Stability against breakup of charges (+2, −1, −1, −1) of masses (∞, 5, 1, 1) in a plane

Four point charges move in a continuous plane, with H = Σ pᵢ²/2mᵢ + Σᵢ<ⱼ qᵢqⱼ/rᵢⱼ and ħ = 1. Particles 1 to 4 have charges +2, −1, −1, −1 and masses ∞, 5, 1, 1. E is the bottom of the spectrum, with identical particles symmetric in space. Labels such as 12 name groups of particles. Is there a bound state, and by how much?

All bounds are rounded outwards (lower ones down, upper ones up), with T and the required −V rounded up. Percentages come from the printed numbers and, except the first trial function's, are rounded down.

By the HVZ theorem the continuum starts at the lowest breakup into two fragments. A trial energy proves binding only against lower bounds on those. A fragment with no attraction counts as 0, and a pair with attraction −g/r and ν = 1/mᵢ + 1/mⱼ has −2g²/ν. Triples are bounded below by a verified local energy (Barta) or by their pairs. Upper bounds come from Gaussians or from their own breakups. Rounded outwards:
12: g = 2, ν = 0.2, energy −40
13, 14: g = 2, ν = 1, energy −8
123, 124: [−42.296, −42.189], at least 5.4% below its pair 12
134: [−11.938, −11.899], at least 48% below its pair 13

The breakups, up to symmetry, are:
fragments | their charges | energy
123 + 4 | 0, −1 | [−42.296, −42.189]
12 + 34 | +1, −2 | −40
134 + 2 | 0, −1 | [−11.938, −11.899]
13 + 24 | +1, −2 | −8
234 + 1 | −3, +2 | 0
The lowest is 123 + 4.

A first trial function is exp(−Σ aᵢⱼrᵢⱼ²), with a₁₂ = 160, a₁₃ = a₁₄ = 0.67 and the rest zero. Its kinetic energy is Σaν ≈ (160 × 0.2 + 2 × 0.67 × 1) ≈ 33.3. Each ⟨1/r⟩ is √(2π/Ω), where Ω is the pair's resistance in a network of conductances aᵢⱼ: Ω₁₂ = 0.006250, Ω₁₃ = Ω₁₄ = 1.493, Ω₂₃ = Ω₂₄ = 1.499, Ω₃₄ = 2.985. The potential energy is −2 × 31.71 − 4 × 2.051 + 2 × 2.047 + 1.451 ≈ −66.1. The total, about −32.8, is 22% short of −42.296.

Sums of such Gaussians, symmetrized and with every aᵢⱼ locally optimized as a random search adds terms, under a growing cap on their widths, give in ball arithmetic the upper bounds U. Margins are relative, and rounded down.
Gaussians | U | margin below −42.296 | below −42.189 (no proof) | seconds
1 | −33.1 | −21.8% | −21.6% | 0.04
3 | −41.2 | −2.60% | −2.35% | 0.1
8 | −42.2 | −0.227% | 0.0260% | 0.4
20 | −42.407 | 0.262% | 0.516% | 1.1
60 | −42.464 | 0.397% | 0.651% | 2.7
200 | −42.469 | 0.409% | 0.663% | 9.9

U first passes −42.296 with 20 Gaussians. The system is bound, by at least 0.173. A separate splitting of H into triples gives E ≥ −42.88, so the binding energy is at most 0.691.

In the last trial state (⟨1/r⟩ is rounded so as to raise the energy, and ⟨r⟩ is uncertified):
pairs | qᵢqⱼ | ⟨1/r⟩ | ⟨r⟩ | ⟨r⟩ of the pair alone
12 | −2 | 39.802 | 0.0504 | 0.0500
13, 14 | −2 | 3.1436 | 0.792 | 0.250
23, 24 | +1 | 2.9731 | 0.796 | –
34 | +1 | 1.2957 | 1.29 | –
Its potential energy is thus V ≤ −84.936, and its kinetic energy is found to be T ≤ 198.16/m₂ + 1.4194/m₃ + 1.4194/m₄. For other masses the same state, best dilated, gives E ≤ −V²/(4T). That proves binding if it's below each breakup whose fragments don't have opposite charges, since a 1/r tail binds any that do. For a fragment of three or more, lighter particles keep the lower bound, and ones f times as heavy at worst multiply it by f. For example:
change | T | E ≤ | those breakups ≥ | verdict
m₂ × 0.97 | 43.697 | −41.27 | −42.30 (123 + 4) | undecided
m₂ × 1.03 | 41.317 | −43.65 | −43.57 (123 + 4) | bound
m₃ × 0.97 | 42.515 | −42.42 | −42.30 (123 + 4) | bound
m₃ × 1.03 | 42.430 | −42.50 | −43.57 (123 + 4) | undecided
m₃ and m₄ × 0.97 | 42.559 | −42.37 | −42.30 (123 + 4) | bound
m₃ and m₄ × 1.03 | 42.389 | −42.54 | −43.57 (123 + 4) | undecided
At the original masses it's enough that −V ≥ 84.767 > √(4 × 42.471 × 42.296). The repulsions add up to at most 7.242 and can only raise thresholds, so they could all be 2.3% stronger.